Testing a trial state with one node for a well with exponential walls

(a) A particle on the line has H = −d²/dx² + V with V = 2e^(−2x) − (1/4)e^x + 2e^(2x) (ħ²/2m = 1). E₀ < E₁ < … are its levels. Put y = e^(−x) > 0, so that y′ = −y and V = 2y² − 1/(4y) + 2/y². The state ψ = (y − 3/4)φ with φ = y⁴ e^(−4y) has as many nodes as the eigenfunction of E₁, and mean energy C. Prove or refute the claim E₁ ≤ C.
(b) As in (a), with V = 2e^(−2x) − (1/4)e^x + 9e^(2x) (which becomes 2y² − 1/(4y) + 9/y²), ψ = (y − 5/4)φ and φ = y⁶ e^(−4y).

Bounds are rounded outwards (lower ones down, upper ones up), and C is rounded towards E₁. Gaps and percentages come from the rounded numbers as printed.

(a) The variational principle covers the trial state only if it is orthogonal to the exact lowest state. Here ψ′/φ = 4y² − 8y + 3. Averaging over the normalized φ², ⟨yⁿ⁺¹⟩/⟨yⁿ⟩ = (n + 8)/8, so ⟨1/y²⟩ = 32/21, ⟨1/y⟩ = 8/7, ⟨y⟩ = 1, ⟨y²⟩ = 9/8, ⟨y³⟩ = 45/32 and ⟨y⁴⟩ = 495/256. Then
  norm = ⟨y² − 3y/2 + 9/16⟩ = 9/8 − 3/2 + 9/16 = 3/16
  kinetic = ⟨16y⁴ − 64y³ + 88y² − 48y + 9⟩ = 495/16 − 90 + 99 − 48 + 9 = 15/16
  potential = ⟨2y⁴ − 3y³ + 9y²/8 − y/4 + 19/8 − 201/(64y) + 9/(8y²)⟩ = 495/128 − 135/32 + 81/64 − 1/4 + 19/8 − 201/56 + 12/7 = 149/128
so C = (15/16 + 149/128)/(3/16) = 269/24 < 11.21.

Let ξ = P exp(−∫W dx) have one node. States that vanish at ξ's node form a subspace of codimension one, on which Barta's argument works on each side, so E₁ ≥ inf U with U = Hξ/ξ = V + W′ − W² + (2WP′ − P″)/P. W is chosen to cancel the pole, and primes mean d/dx. Take P = y − 1 and W = −11y/8 − 1/2 + 11/(8y). Then
  2WP′ − P″ = 11y²/4 − 11/4 = (11y/4 + 11/4)(y − 1)
  V + W′ − W² = 7y²/64 + 113/32 + 5/(2y) + 7/(64y²)
  U = 7y²/64 + 11y/4 + 201/32 + 5/(2y) + 7/(64y²)
  y²(U − 23/2) = 7y⁴/64 + 11y³/4 − 167y²/32 + 5y/2 + 7/64 = (y − 1)²(7y²/64 + 87y/32 + 7/64) + y³/4 ≥ 0
so E₁ ≥ 23/2 = 11.5. That exceeds C, so the claim is false.

A second Ritz value is always an upper bound. Take φ = y⁴ e^(−4y) and the orthogonal χ = (y − 1)φ. Matrix elements are taken as (g, Hh) = ∫(g′h′ + Vgh). Averaging over the normalized φ², ⟨yⁿ⁺¹⟩/⟨yⁿ⟩ = (n + 8)/8, so ⟨1/y²⟩ = 32/21, ⟨1/y⟩ = 8/7, ⟨y⟩ = 1, ⟨y²⟩ = 9/8, ⟨y³⟩ = 45/32 and ⟨y⁴⟩ = 495/256. Then
  (φ, Hφ) = ⟨18y² − 32y + 16 − 1/(4y) + 2/y²⟩ = 81/4 − 32 + 16 − 2/7 + 64/21 = 589/84
  (φ, Hχ) = ⟨18y³ − 54y² + 52y − 65/4 + 9/(4y) − 2/y²⟩ = 405/16 − 243/4 + 52 − 65/4 + 18/7 − 64/21 = −55/336
  (χ, Hχ) = ⟨18y⁴ − 76y³ + 115y² − 289y/4 + 37/2 − 17/(4y) + 2/y²⟩ = 4455/128 − 855/8 + 1035/8 − 289/4 + 37/2 − 34/7 + 64/21 = 4691/2688
  ‖χ‖² = ⟨y² − 2y + 1⟩ = 9/8 − 2 + 1 = 1/8
The Ritz values solve (E − 589/84)(E − 4691/336) = 3025/14112, so E₀ ≤ 2349/224 − √((2335/672)² + 3025/14112) < 6.99 and E₁ ≤ 2349/224 + √((2335/672)² + 3025/14112) < 14.00.

So 11.50 ≤ E₁ ≤ 14.00, a gap of 38% of the spacing E₁ − E₀ (6.50). Numerically (uncertified) E₁ ≈ 13.284. On the same scale the lower bound misses it by 27%, and the upper by 11%.

(b) Here ψ′/φ = 4y² − 12y + 15/2. Averaging over the normalized φ², ⟨yⁿ⁺¹⟩/⟨yⁿ⟩ = (n + 12)/8, so ⟨1/y²⟩ = 32/55, ⟨1/y⟩ = 8/11, ⟨y⟩ = 3/2, ⟨y²⟩ = 39/16, ⟨y³⟩ = 273/64 and ⟨y⁴⟩ = 4095/512. Then
  norm = ⟨y² − 5y/2 + 25/16⟩ = 39/16 − 15/4 + 25/16 = 1/4
  kinetic = ⟨16y⁴ − 96y³ + 204y² − 180y + 225/4⟩ = 4095/32 − 819/2 + 1989/4 − 270 + 225/4 = 63/32
  potential = ⟨2y⁴ − 5y³ + 25y²/8 − y/4 + 77/8 − 1465/(64y) + 225/(16y²)⟩ = 4095/256 − 1365/64 + 975/128 − 3/8 + 77/8 − 1465/88 + 90/11 = 8643/2816
so C = (63/32 + 8643/2816)/(1/4) = 14187/704 < 20.152.

Take P = y − 3/2 and W = −7y/5 − 2/5 + 3/y. Then
  2WP′ − P″ = 14y²/5 − y/5 − 6 = (14y/5 + 4)(y − 3/2)
  V + W′ − W² = y²/25 + 7y/25 + 206/25 + 103/(20y)
  U = y²/25 + 77y/25 + 306/25 + 103/(20y)
  y(U − 81/4) = y³/25 + 77y²/25 − 801y/100 + 103/20 = (y − 3/2)²(y/25 + 31/80) + (45/16)(y − 37/30)² ≥ 0
so E₁ ≥ 81/4 = 20.25. That exceeds C, so the claim is false.

Take φ = y⁵ e^(−7y/2) and the orthogonal χ = (y − 10/7)φ. Averaging over the normalized φ², ⟨yⁿ⁺¹⟩/⟨yⁿ⟩ = (n + 10)/7, so ⟨1/y²⟩ = 49/72, ⟨1/y⟩ = 7/9, ⟨y⟩ = 10/7, ⟨y²⟩ = 110/49, ⟨y³⟩ = 1320/343 and ⟨y⁴⟩ = 17160/2401. Then
  (φ, Hφ) = ⟨57y²/4 − 35y + 25 − 1/(4y) + 9/y²⟩ = 3135/98 − 50 + 25 − 7/36 + 49/8 = 45583/3528
  (φ, Hχ) = ⟨57y³/4 − 412y²/7 + 80y − 1007/28 + 131/(14y) − 90/(7y²)⟩ = 18810/343 − 45320/343 + 800/7 − 1007/28 + 131/18 − 35/4 = −2713/6174
  (χ, Hχ) = ⟨57y⁴/4 − 579y³/7 + 8579y²/49 − 4407y/28 + 2976/49 − 1285/(49y) + 900/(49y²)⟩ = 244530/2401 − 764280/2401 + 943690/2401 − 22035/98 + 2976/49 − 1285/63 + 25/2 = 98516/21609
  ‖χ‖² = ⟨y² − 20y/7 + 100/49⟩ = 110/49 − 200/49 + 100/49 = 10/49
The Ritz values solve (E − 45583/3528)(E − 49258/2205) = 7360369/7779240, so E₀ ≤ 621979/35280 − √((18461/3920)² + 7360369/7779240) < 12.821 and E₁ ≤ 621979/35280 + √((18461/3920)² + 7360369/7779240) < 22.439.

So 20.250 ≤ E₁ ≤ 22.439, a gap of 24% of the spacing E₁ − E₀ (9.13). Numerically (uncertified) E₁ ≈ 21.7872. On the same scale the lower bound misses it by 17%, and the upper by 7.1%.